Temple and Lehmann bounds for a cored Dehnen halo in the s wave

In the continuum in three dimensions, H = −½∇² + V(r) (ħ = 1, unit mass), with V(r) = −0.5(1 + 2r)/(1 + r)². Bound the lowest level E with ℓ = 0, using N-term polynomials in r times r e^(−0.35r) or in r² times r e^(−0.04r²) as reduced radial functions. Errors are relative to the binding energy.

Bounds are rounded outwards (lower ones down, upper ones up), and Temple's parameter ρ is rounded down. Errors and the gap come from the printed numbers.

Temple's bound, E ≥ ⟨H⟩ − σ²/(ρ − ⟨H⟩) with σ² = ⟨H²⟩ − ⟨H⟩², follows from (H − E)(H − ρ) ≥ 0. It needs a ρ above ⟨H⟩ and no higher than the rest of this sector's spectrum. Interval arithmetic shows V ≥ −0.02602 − 0.64/r. That Coulomb potential, a constant plus ½[−b/r] with b = 1.28, adds ½[−b²/(2n + 2)²] to that constant for n nodes. It therefore has its second level at −0.02602 + ½[−(1.28/4)²] ≈ −0.07722, so take ρ = −0.07722. For reference, node counting gives −0.141641504 < E < −0.141641503. The tables give the N-term Ritz upper bound, that state's variance and Temple bound, and Lehmann's lower bound. Brackets give errors from the middle of the node count's interval.

For u = r e^(−0.35r), Hu/u = 0.35/r − 0.06125 − 0.5/(1 + r)² − r/(1 + r)². ⟨1/r⟩ = 7/20 = 0.35, ⟨1/(1 + r)²⟩ ≈ 0.0679724 and ⟨r/(1 + r)²⟩ ≈ 0.166112, so ⟨H⟩ ≈ −0.138848. The square is 0.1225/r² − 0.042875/r + 0.0037515625 − 0.35/(r(1 + r)²) − 0.63875/(1 + r)² + 0.1225r/(1 + r)² + 0.25/(1 + r)⁴ + r/(1 + r)⁴ + r²/(1 + r)⁴, so ⟨H²⟩ ≈ 0.0300125 − 0.0150063 + 0.0037516 − 0.0167801 − 0.0434174 + 0.0203487 + 0.0025561 + 0.0139284 + 0.0298912 ≈ 0.025285 and σ² ≈ 0.006006. Temple subtracts 0.006006/0.06163 ≈ 0.09745.
With u normalized and ru added, the matrices of 1, H and H² are S ≈ [[1, 4.28571], [4.28571, 24.4898]], H ≈ [[−0.138848, −0.59536], [−0.59536, −2.7199]] and G ≈ [[0.0252846, 0.064469], [0.064469, 0.415489]]. From the unrounded entries, Ritz's equation is λ² + 0.166138λ + 0.00378918 ≈ 0. Lehmann's bound, the best Temple bound in the span, is the root below ρ of det(G − ρH − λ(H − ρS)), here λ² − 0.793587λ − 0.140662 ≈ 0.
N | Ritz | its σ² | its Temple bound | Lehmann
1 | −0.1388 (2.0%) | 0.00601 | −0.237 (67%) | −0.237 (67%)
2 | −0.1388 (2.0%) | 0.00597 | −0.236 (67%) | −0.1492 (5.3%)
3 | −0.14075 (0.63%) | 0.001855 | −0.170 (20%) | −0.1457 (2.9%)
4 | −0.14147 (0.12%) | 0.000366 | −0.1472 (3.9%) | −0.14248 (0.59%)
6 | −0.1416389 (0.0018%) | 3.87×10⁻⁶ | −0.141699 (0.041%) | −0.141656 (0.010%)
8 | −0.141641466 (0.000026%) | 1.17×10⁻⁶ | −0.141660 (0.013%) | −0.1416499 (0.0059%)
At N = 8 (2.2 s), the Ritz state's innermost 1% of probability carries 98% of σ², and its outermost 1% carries under 1%. The node count's ρ = −0.0596 would take Lehmann's bound to −0.1416477 (0.0044%).

For u = r e^(−0.04r²), Hu/u = 0.12 − 0.0032r² − 0.5/(1 + r)² − r/(1 + r)². ⟨r²⟩ = 75/4 = 18.75, ⟨1/(1 + r)²⟩ ≈ 0.0598322 and ⟨r/(1 + r)²⟩ ≈ 0.167600, so ⟨H⟩ ≈ −0.137516. The square is 0.0144 − 0.000768r² + 0.00001024r⁴ − 0.12/(1 + r)² − 0.24r/(1 + r)² + 0.0032r²/(1 + r)² + 0.0064r³/(1 + r)² + 0.25/(1 + r)⁴ + r/(1 + r)⁴ + r²/(1 + r)⁴, so ⟨H²⟩ ≈ 0.01440000 − 0.01440000 + 0.00600000 − 0.00717986 − 0.04022404 + 0.00193590 + 0.01671608 + 0.00168332 + 0.01174802 + 0.02960282 ≈ 0.02028224 and σ² ≈ 0.001372. Temple subtracts 0.001372/0.06030 ≈ 0.02275.
Adding r²u gives S ≈ [[1, 18.75], [18.75, 585.938]], H ≈ [[−0.137516, −2.53937], [−2.53937, −51.9605]] and G ≈ [[0.0202822, 0.372967], [0.372967, 7.69803]]. From the unrounded entries, Ritz's equation is λ² + 0.159190λ + 0.00297392 ≈ 0. Lehmann's is λ² + 0.125881λ − 0.00550531 ≈ 0.
N | Ritz | its σ² | its Temple bound | Lehmann
1 | −0.1375 (2.9%) | 0.00137 | −0.161 (14%) | −0.161 (14%)
2 | −0.1375 (2.9%) | 0.00137 | −0.161 (14%) | −0.161 (14%)
3 | −0.14075 (0.63%) | 0.000626 | −0.1507 (6.4%) | −0.1493 (5.4%)
4 | −0.14091 (0.52%) | 0.000542 | −0.1495 (5.5%) | −0.1487 (5.0%)
6 | −0.14141 (0.16%) | 0.000273 | −0.1457 (2.9%) | −0.1453 (2.6%)
8 | −0.141544 (0.069%) | 0.000157 | −0.1440 (1.7%) | −0.1439 (1.6%)
At N = 8 (1.6 s), the Ritz state's innermost 1% of probability carries 37% of σ², and its outermost 1% carries 5%.

With ρ = −0.07722, the tables give at best −0.1416499 ≤ E ≤ −0.141641466, a gap of 0.0060%.